Frustrated array of π junctions on the stacked triangular lattice: moment bootstrap

On the infinite stacked triangular lattice (triangular layers directly above one another), each site has a phase θ and an integer charge n = −i∂/∂θ. A site has 6 in-plane bonds and 2 interlayer bonds. With θ_ij = θ_i − θ_j,
H = ½ Σ n_i² + ½ Σ_in-plane cos θ_ij + (1/8) Σ_interlayer cos θ_ij.
Bound the ground-state energy per site, e.

Bounds and proved ranges are rounded outwards (lower ends down, upper ends up). Gaps come from the rounded bounds.

A first lower bound is an uncertainty relation. Let C + iS = −½ Σ_in-plane exp i(θ − θ_j) − (1/8) Σ_interlayer exp i(θ − θ_j) around a site, so that C² + S² ≤ 169/16. For A = n − i(1/3)S, A†A ≥ 0 reads n² ≥ (1/3)C − (1/9)S². A site's energy is at least ½n² − ½C ≥ (1/18)C² − (1/3)C − 169/288, so e ≥ −313/288.

Trial states give the upper bounds −0.244 from a mean-field product with |⟨exp iθ⟩| = 0.77; −0.250 from a product of clusters of 3 sites.

The bootstrap works with the moments of a large periodic lattice's ground state, which stays a ground state when averaged over the space group, complex conjugation, the global phase and (θ, n) → (−θ, −n). Let 1 be a neighbour of site 0 across an in-plane bond and 2 be a neighbour across an interlayer bond, with a prime for another such neighbour, and average over the choices. Products are Weyl-ordered. Then
e = ½⟨n²⟩ + (3/2)⟨cos(θ₀ − θ₁)⟩ + (1/8)⟨cos(θ₀ − θ₂)⟩.
Minimizing this under constraints that the ground state obeys gives a lower bound. For any operators O, the matrix ⟨O†O′⟩ is positive (positivity), and ⟨[H, O]⟩ = 0 (stationarity). As no O can lower the energy, the matrix G(O, O′) = ½⟨O†[H, O′] + O′†[H, O]⟩ is positive too (stability). For example,
⟨[H, n₀ exp i(θ₀ − θ₁)]⟩ = 1/4 + (5/4)⟨cos(θ₁ − θ₁′)⟩ + (1/8)⟨cos(θ₁ − θ₂)⟩ − ⟨n₀n₁ cos(θ₀ − θ₁)⟩ + ⟨n₀² cos(θ₀ − θ₁)⟩ − ¼⟨cos(2θ₀ − 2θ₁)⟩ − (5/4)⟨cos(2θ₀ − θ₁ − θ₁′)⟩ − (1/8)⟨cos(2θ₀ − θ₁ − θ₂)⟩ = 0
⟨[H, n₀ exp i(θ₀ − θ₂)]⟩ = 1/16 + (3/2)⟨cos(θ₁ − θ₂)⟩ + (1/16)⟨cos(θ₂ − θ₂′)⟩ − ⟨n₀n₂ cos(θ₀ − θ₂)⟩ + ⟨n₀² cos(θ₀ − θ₂)⟩ − (1/16)⟨cos(2θ₀ − 2θ₂)⟩ − (3/2)⟨cos(2θ₀ − θ₁ − θ₂)⟩ − (1/16)⟨cos(2θ₀ − θ₂ − θ₂′)⟩ = 0
G(n, n) = −(3/2)⟨cos(θ₀ − θ₁)⟩ − (1/8)⟨cos(θ₀ − θ₂)⟩
G(exp(iθ), exp(iθ)) = 1/2
G(n exp(iθ), n exp(iθ)) = 1/8 + (3/2)⟨n²⟩ − (3/2)⟨cos(θ₀ − θ₁)⟩ − (1/8)⟨cos(θ₀ − θ₂)⟩
G(exp(iθ), n exp(iθ)) = 1/4 + ⟨n²⟩

The first rung is positivity for the operators 1, n₀, and n_j and exp ±iθ_0j for the 8 neighbours j of site 0. Later rungs add stationarity and stability, which grow with the moments in use, and these groups of operators (not counting any that the first rung has):
phases (9 operators): exp iθ within one step
doubles (16 operators): exp 2iθ_ij on bonds at site 0
kicks (50 operators): exp iθ_i times 1, n_i, n_j or exp iθ_ij on the same bonds
currents (32 operators): n_i exp ±iθ_ij there
Each dual certificate is checked in interval arithmetic. Its residual is controlled by a priori bounds from ⟨n²⟩ ≤ 3.3, which holds because e is at most the energy of n = 0.

Each row keeps the earlier constraints. Where there was a choice, the first column shows the gap that each candidate would leave, and the best was taken. Gaps to −0.250 are relative to the best trial state's gain over the state n = 0, which is 0.250.
gap if added | added | moments | largest matrix | e ≥ | gap | seconds (other candidates excluded)
– | first rung | 20 | 26 | −0.504 | 102% | 0.01
phases 102%, doubles 98%, kicks 58%, currents 58%, stationarity 102%, stability 102% | kicks | 66 | 50 | −0.396 | 58% | 0.04
phases 58%, doubles 58%, currents 58%, stationarity 56%, stability 58% | stationarity | 66 | 50 | −0.391 | 56% | 0.04
phases 56%, doubles 56%, currents 56%, stability 56% | stability | 310 | 50 | −0.390 | 56% | 0.3
phases 56%, doubles 56%, currents 54% | currents | 310 | 58 | −0.384 | 54% | 0.6
phases 54%, doubles 53% | doubles | 415 | 74 | −0.382 | 53% | 1
– | phases | 415 | 74 | −0.382 | 53% | 0.8
The last rung has 54 stationarity equations. Its gap is 56% without stability, 56% without currents, 55% without stationarity, 54% without doubles and still 53% without kicks or without phases.

Some optimal moments of the first and last rungs follow. They are uncertified, and quantities at an optimum use their unrounded values. Extremizing a moment on the last rung, with the energy held below the best trial state's, proves a range for it. A dash marks a first-rung moment that isn't in e.
moment | first rung | last rung | proved range
⟨n²⟩ | 0.28 | 0.42 | 0.17 to 0.66
⟨cos(θ₀ − θ₁)⟩ | −0.38 | −0.35 | −0.37 to −0.20
⟨cos(θ₀ − θ₂)⟩ | −0.62 | −0.59 | −0.68 to 0.54
⟨n₀n₁⟩ | – | −0.05 | −0.20 to 0.19
⟨cos(2θ₀ − 2θ₁)⟩ | – | 0.17 | −0.19 to 0.28
At the last optimum, G(exp(iθ), n exp(iθ))² ≤ G(exp(iθ), exp(iθ)) G(n exp(iθ), n exp(iθ)) reads 0.671² ≤ 0.500 × 1.35. In all, −0.382 ≤ e ≤ −0.250. Fitted to the last rung's moments, the operator A ≈ n₀ + 0.29i Σ_in-plane sin θ_0j + 0.21i Σ_interlayer sin θ_0j − 0.0058i Σ_in-plane sin 2θ_0j + 0.01i Σ_interlayer sin 2θ_0j has ⟨A†A⟩ = 0.00060 before rounding, against 0.42 for its first term alone, so its square is a nearly tight constraint.

With kicks, stationarity, stability, currents and doubles added, at other Josephson couplings:
factor | e ≥ | trial state's e | ⟨n²⟩
1/4 | −0.032 | −0.008 | 0.02 to 0.19
1/2 | −0.123 | −0.043 | 0.04 to 0.48
2 | −1.01 | −0.79 | 0.41 to 0.91
4 | −2.42 | −2.05 | 0.74 to 1.28